9 repelling beads joined by 14 springs

Classical beads a to i move in three dimensions. Each of the springs ab, ad, ai, bc, bd, bg, cd, de, ef, eg, eh, fg, fi, gh has the energy r²/2, and each of the 36 pairs of beads adds 1/r, r being their distance. Springs can cross. Enclose the lowest energy E₀.

Bounds are rounded outwards (lower ones down, upper ones up), the best c down, and energies in other dimensions up. Gaps come from the printed bounds.

For any w > 0, 1/r ≥ m(w) − wr²/2 with m = (3/2)w^(1/3), and equality at w = 1/r³. Giving each pair a weight w leaves Σ m(w) plus a quadratic form in the positions, with the matrix Ω = L − L(w), where L is the springs' graph Laplacian and L(w) that of the weights. So Ω ⪰ 0 proves E₀ ≥ Σ m(w).

Equal weights. The degrees are 3, 4, 2, 4, 4, 3, 4, 2, 2, and det(λ − L) = λ(λ − 1)(λ − 3)(λ − 4)(λ − 6)(λ² − 6λ + 6)(λ² − 8λ + 14). Its lowest nonzero root, 1, must cover the eigenvalue 9w of L(w), so w = 0.1111 (rounded down) and E₀ ≥ 25.95.

Paths. There are 14, 17, 5 pairs at graph distances D = 1, 2, 3. Try w = c/D³. By Cauchy–Schwarz a pair's r² is at most D times the sum of r² along a shortest path, so it loads each spring there by c/D², shared equally among such paths. The loads, divided by c, are
bg de: 1 + 5/4 + (3/2)/9 = 2.4167
ai fi: 1 + 3/4 + 1/9 = 1.8611
ab ad ef fg: 1 + (5/2)/4 + 1/9 = 1.7361
bc cd eh gh: 1 + (3/2)/4 + (3/2)/9 = 1.5417
bd eg: 1 + 1/4 = 1.25
Loads up to 1 keep Ω ⪰ 0, so c ≈ 0.4138. The unrounded c gives m ≈ 1.1178, 0.5589, 0.3726 and E₀ ≥ 27.01. Testing Ω directly allows c = 0.5719, for 30.08.

Free weights. E is convex in the Gram matrix of the beads, so its minimum in 8 dimensions is easy to find, and its unrounded distances give the best w, here rounded down.
pairs | D | r | w | m
ab ad ef fg | 1 | 1.231 | 0.536 | 1.21846
ai fi | 1 | 1.284 | 0.472 | 1.16790
bc cd eh gh | 1 | 1.172 | 0.621 | 1.27974
bd eg | 1 | 0.965 | 1.11 | 1.55310
bg de | 1 | 1.511 | 0.289 | 0.99172
ac fh | 2 | 1.894 | 0.147 | 0.79164
ae ag bf df | 2 | 2.079 | 0.111 | 0.72088
af | 2 | 1.859 | 0.155 | 0.80575
be dg | 2 | 1.793 | 0.173 | 0.83581
bh ce cg dh | 2 | 2.493 | 0.0645 | 0.60156
bi di ei gi | 2 | 2.196 | 0.0944 | 0.68299
ah cf | 3 | 3.089 | 0.0339 | 0.48546
ch | 3 | 3.202 | 0.0304 | 0.46815
ci hi | 3 | 3.102 | 0.0334 | 0.48307
Ω has the diagonal 0.898, 1.001, 0.384, 1.001, 1.001, 0.898, 1.001, 0.384, 0.612, and exact elimination finds only the positive pivots 0.898, 0.761, 0.240, 0.214, 0.05, 0.111, 0.02, 0.0009. So E₀ ≥ 31.905. Weights of 14 digits (<0.01 s) give 31.920318, and with the best of 150 descents in 3D,
31.920318 ≤ E₀ ≤ 31.920319.

Relative to the upper bound, the gap is 19% with equal weights, 15% with paths, 5.8% with the best c and under 0.0001% with free weights. The relaxed optimum spans 3 dimensions (numerically), with Σx² = 9.14, 6.41, 0.931 along its principal axes. The best energies found in 1D (40.5859) and in 2D (32.7468) obey the same bound.